Temple and Lehmann bounds for a double Gaussian well in the s wave

In the continuum in three dimensions, H = −∇² + V(r) (ħ = 1, mass ½), with V(r) = −50e^(−r²) − 30e^(−4r²). Bound the lowest level E with ℓ = 0, using N-term polynomials in r times r e^(−3.5r) or in r² times r e^(−5r²) as reduced radial functions. Errors are relative to the binding energy.

Bounds are rounded outwards (lower ones down, upper ones up), and Temple's parameter ρ is rounded down. Errors and the gap come from the printed numbers.

Temple's bound, E ≥ ⟨H⟩ − σ²/(ρ − ⟨H⟩) with σ² = ⟨H²⟩ − ⟨H⟩², follows from (H − E)(H − ρ) ≥ 0. It needs a ρ above ⟨H⟩ and no higher than the rest of this sector's spectrum. Interval arithmetic shows V ≥ −6.179 − 73.828125 sech²(1.5r). That Pöschl–Teller potential, a constant plus α²s(s − 1)/sinh²(αr) − α²b(b + 1) sech²(αr) with α = 1.5, s = 1 and b = 5.25, adds −α²(b − s − 2n)² to that constant for n nodes. It therefore has its second level at −6.179 − (1.5·2.25)² ≈ −17.57, so take ρ = −18. For reference, node counting gives −46.6178937 < E < −46.6178936. The tables give the N-term Ritz upper bound, that state's variance and Temple bound, and Lehmann's lower bound. Brackets give errors from the middle of the node count's interval.

For u = r e^(−3.5r), Hu/u = 7/r − 12.25 − 50e^(−r²) − 30e^(−4r²). ⟨1/r⟩ = 7/2 = 3.5, ⟨e^(−r²)⟩ ≈ 0.810182 and ⟨e^(−4r²)⟩ ≈ 0.529712, so ⟨H⟩ ≈ −44.1505. The square is 49/r² − 171.5/r + 150.0625 − 700e^(−r²)/r + 1225e^(−r²) + 2500e^(−2r²) − 420e^(−4r²)/r + 735e^(−4r²) + 3000e^(−5r²) + 900e^(−8r²), so ⟨H²⟩ ≈ 1200.5 − 600.3 + 150.1 − 2198.2 + 992.5 + 1716.2 − 1045.1 + 389.3 + 1428.1 + 328.6 ≈ 2361.7 and σ² ≈ 412.4. Temple subtracts 412.4/26.15 ≈ 15.77.
With u normalized and ru added, the matrices of 1, H and H² are S ≈ [[1, 0.428571], [0.428571, 0.244898]], H ≈ [[−44.1505, −18.243], [−18.243, −8.23631]] and G ≈ [[2361.66, 737.489], [737.489, 357.027]]. From the unrounded entries, Ritz's equation is λ² + 55.7262λ + 503.550 ≈ 0. Lehmann's bound, the best Temple bound in the span, is the root below ρ of det(G − ρH − λ(H − ρS)), here λ² − 264.570λ − 14866.9 ≈ 0.
N | Ritz | its σ² | its Temple bound | Lehmann
1 | −44.1 (5.4%) | 412.4 | −60.0 (29%) | −60.0 (29%)
2 | −44.3 (5.0%) | 578 | −66.3 (42%) | −47.7 (2.3%)
3 | −45.69 (2.0%) | 124 | −50.2 (7.7%) | −46.82 (0.43%)
4 | −46.47 (0.32%) | 16.55 | −47.06 (0.95%) | −46.80 (0.39%)
6 | −46.569 (0.10%) | 38.3 | −48.0 (3.0%) | −46.700 (0.18%)
8 | −46.6110 (0.015%) | 1.39 | −46.660 (0.090%) | −46.631 (0.028%)
At N = 8 (1.6 s), the Ritz state's innermost 1% of probability carries 49% of σ², and its outermost 1% carries 20%.

For u = r e^(−5r²), Hu/u = 30 − 100r² − 50e^(−r²) − 30e^(−4r²). ⟨r²⟩ = 3/20 = 0.15, ⟨e^(−r²)⟩ = 10√110/121 ≈ 0.866784 and ⟨e^(−4r²)⟩ = 5√35/49 ≈ 0.603682, so ⟨H⟩ ≈ −46.44966. The square is 900 − 6000r² + 10000r⁴ − 3000e^(−r²) + 10000r²e^(−r²) + 2500e^(−2r²) − 1800e^(−4r²) + 6000r²e^(−4r²) + 3000e^(−5r²) + 900e^(−8r²), so ⟨H²⟩ ≈ 900.0000 − 900.0000 + 375.0000 − 2600.3525 + 1181.9784 + 1901.8144 − 1086.6269 + 388.0810 + 1632.9932 + 372.6780 ≈ 2165.566 and σ² ≈ 7.995. Temple subtracts 7.995/28.45 ≈ 0.2810.
Adding r²u gives S ≈ [[1, 0.15], [0.15, 0.0375]], H ≈ [[−46.4497, −7.1003], [−7.1003, −1.27716]] and G ≈ [[2165.57, 334.932], [334.932, 55.569]]. From the unrounded entries, Ritz's equation is λ² + 59.2621λ + 593.956 ≈ 0. Lehmann's is λ² + 42.7512λ − 184.959 ≈ 0.
N | Ritz | its σ² | its Temple bound | Lehmann
1 | −46.449 (0.36%) | 8.00 | −46.74 (0.26%) | −46.74 (0.26%)
2 | −46.48 (0.30%) | 8.07 | −46.77 (0.33%) | −46.711 (0.20%)
3 | −46.6143 (0.0077%) | 0.252 | −46.6232 (0.011%) | −46.6213 (0.0073%)
4 | −46.61549 (0.0052%) | 0.242 | −46.6240 (0.013%) | −46.6208 (0.0062%)
6 | −46.617821 (0.00016%) | 0.00949 | −46.61816 (0.00057%) | −46.61805 (0.00034%)
8 | −46.6178903 (7.2×10⁻⁶%) | 0.000496 | −46.617908 (0.000031%) | −46.6179026 (0.000019%)
At N = 8 (0.1 s), the Ritz state's innermost 1% of probability carries 4% of σ², and its outermost 1% carries 57%. The node count's ρ = −17.2 would take Lehmann's bound to −46.6178997 (0.000013%).

With ρ = −18, the tables give at best −46.6179026 ≤ E ≤ −46.6178903, a gap of 0.000026%.